Magnetization steps of spins 1 on a ring of 10 with a dangling site on each vertex

All 20 sites have spin s = 1. H = Σ J Sᵢ·Sⱼ over 20 bonds:
J = 1 on the path 1–2–…–10, 1–10, 1–11, 2–12, 3–13, 4–14, 5–15, 6–16, 7–17, 8–18, 9–19, 10–20
Bound the lowest energy E(S) of each total spin. With M the total Sᶻ, which M are provably the ground state's in H − hM?

Bounds on E(S) are rounded outwards (lower ones down, upper ones up), and the largest ε is rounded up. Gaps, steps and percentages come from the printed numbers.

The polarized state has E(20) = 20×1 = 20. A magnon Σ uᵢS⁻ᵢ lowers this by ε if εuᵢ = Σⱼ J sⱼ(uᵢ − uⱼ). Here Σⱼ J sⱼ is 3 on {1…10} and 1 on {11…20}, which leads to ε(ε − 2)(ε² − 6ε + 4)(ε⁴ − 7ε³ + 14ε² − 8ε + 1)²(ε⁴ − 9ε³ + 24ε² − 20ε + 5)² = 0. The largest ε is the top root of ε² − 6ε + 4, just under 5.2361. With each spin split into 2s spins 1/2, magnons are bosons whose hard cores and SᶻSᶻ repulsion (J > 0) only raise the energy, so E(20 − k) ≥ 20 − 5.2361k, and ε is the saturation field.

For S = 17, split H − 6M into solvable pieces and their symmetry images, whose minima add up to a lower bound. S(A) sums the spins on the sites A, and a ⊗ b → c gives the sizes of two spins and of their sum. M′ is a piece's own M:
  0.5 S₁·S(2,11) − 1.5M′ is least at 1 ⊗ 2 → 2: 0.5×(−1) − 1.5×2 = −3.5 [20 images]
Bonds in several pieces get their full J: 2×0.5 = 1 on 1–2, 1–11 (and bonds equivalent by symmetry). The pieces' fields total 4×1.5 = 6 on 1…10; 2×1.5 = 3 on 11…20. The field missing on single spins costs at most 10×3×1 = 30. The sum is −20×3.5 − 30 = −100, so at M = S, E(S) ≥ −100 + 6S.

A moment bound minimizes ⟨H⟩ requiring only ⟨O†O⟩ ≥ 0 for spin polynomials O of a given degree (at degree 3, scalars and vectors on connected sites), and that S² acts as S(S+1) in the moments used. From degree 2 it also uses two facts about a sector's lowest state: ⟨[H, Sᵢ·Sⱼ×Sₖ]⟩ = 0, and ⟨[O, [H, O]]⟩ ≥ 0 for O = Σ c Sᵢ·Sⱼ. At S = 17 the sizes are 16 (<0.1 s), 1015 (6 s) and 1491 (8 s) moments. Certified bounds on E(S), with the pieces retuned for each S:
S | multiplets | magnons ≥ | pieces ≥ | degree 1 ≥ | degree 2 ≥ | degree 3 ≥ | trial ≤
19 | 19 | 14.763 | 14.000 | −10.204 | 14.419 | 14.757 | 14.764
18 | 190 | 9.527 | 8.000 | −14.085 | 9.224 | 9.629 | 9.711
17 | 1310 | 4.291 | 2.000 | −17.612 | 4.415 | 4.829 | 4.983
16 | 6935 | −0.945 | −4.000 | −20.798 | −0.009 | 0.434 | 0.639
15 | 29,849 | −6.181 | −10.000 | −23.655 | −4.051 | −3.580 | −3.331
14 | 108,186 | −11.417 | −14.000 | −26.199 | −7.708 | −7.222 | −6.936
13 | 338,010 | −16.653 | −18.000 | −28.448 | −10.983 | −10.492 | −10.174
12 | 925,395 | −21.889 | −21.000 | −30.425 | −13.877 | −13.386 | −13.036
11 | 2,246,465 | −27.125 | −23.000 | −32.150 | −16.393 | −15.902 | −15.523
10 | 4,877,300 | −32.361 | −25.000 | −33.647 | −18.538 | −18.045 | −17.649
9 | 9,528,500 | −37.598 | −25.500 | −34.940 | −20.333 | −19.844 | −19.435
8 | 1.7×10⁷ | −42.834 | −26.000 | −36.048 | −21.817 | −21.349 | −20.944
7 | 2.7×10⁷ | −48.070 | −26.500 | −36.991 | −23.031 | −22.601 | −22.213
6 | 3.9×10⁷ | −53.306 | −27.000 | −37.785 | −24.012 | −23.630 | −23.268
5 | 5.1×10⁷ | −58.542 | −27.500 | −38.442 | −24.791 | −24.458 | −24.130
4 | 5.9×10⁷ | −63.778 | −28.000 | −38.975 | −25.394 | −25.110 | −24.821
3 | 6.1×10⁷ | −69.014 | −28.500 | −39.391 | −25.843 | −25.605 | −25.364
2 | 5.4×10⁷ | −74.250 | −29.000 | −39.698 | −26.157 | −25.960 | −25.775
1 | 3.7×10⁷ | −79.486 | −29.500 | −39.900 | −26.355 | −26.186 | −26.058
0 | 1.3×10⁷ | −84.722 | −30.000 | −40.001 | −26.446 | −26.287 | −26.213

Relative to the spectrum's width, about 20 + 26.213 = 46.213, the worst gaps to the trial energies are 127% for magnons (at S = 0), 17% for pieces (at S = 12), 54% for degree 1 (at S = 19), 1.9% for degree 2 (at S = 9) and 0.89% for degree 3 (at S = 9).

M = S is lowest wherever its trial energy − hS is below the lower bound − hS′ of every other spin S′. That proves these steps below saturation:
  M = 0 between h = 0 and −26.186 + 26.213 = 0.027
  M = 17 between h = 4.983 − 0.434 = 4.549 and 9.629 − 4.983 = 4.646
  M = 18 between h = 9.711 − 4.829 = 4.882 and 14.763 − 9.711 = 5.052
  M = 19 between h = 14.764 − 9.629 = 5.135 and 20 − 14.764 = 5.236
The widest of these, at 9/10 of the full M, spans 3.2% of the saturation field. The table leaves M = 1, 2, 3, 4, 5, 6, 7, 8, 9, 10, 11, 12, 13, 14, 15 and 16 undecided. The graph is bipartite, so Lieb–Mattis gives S = 0 at h = 0 without any numerics.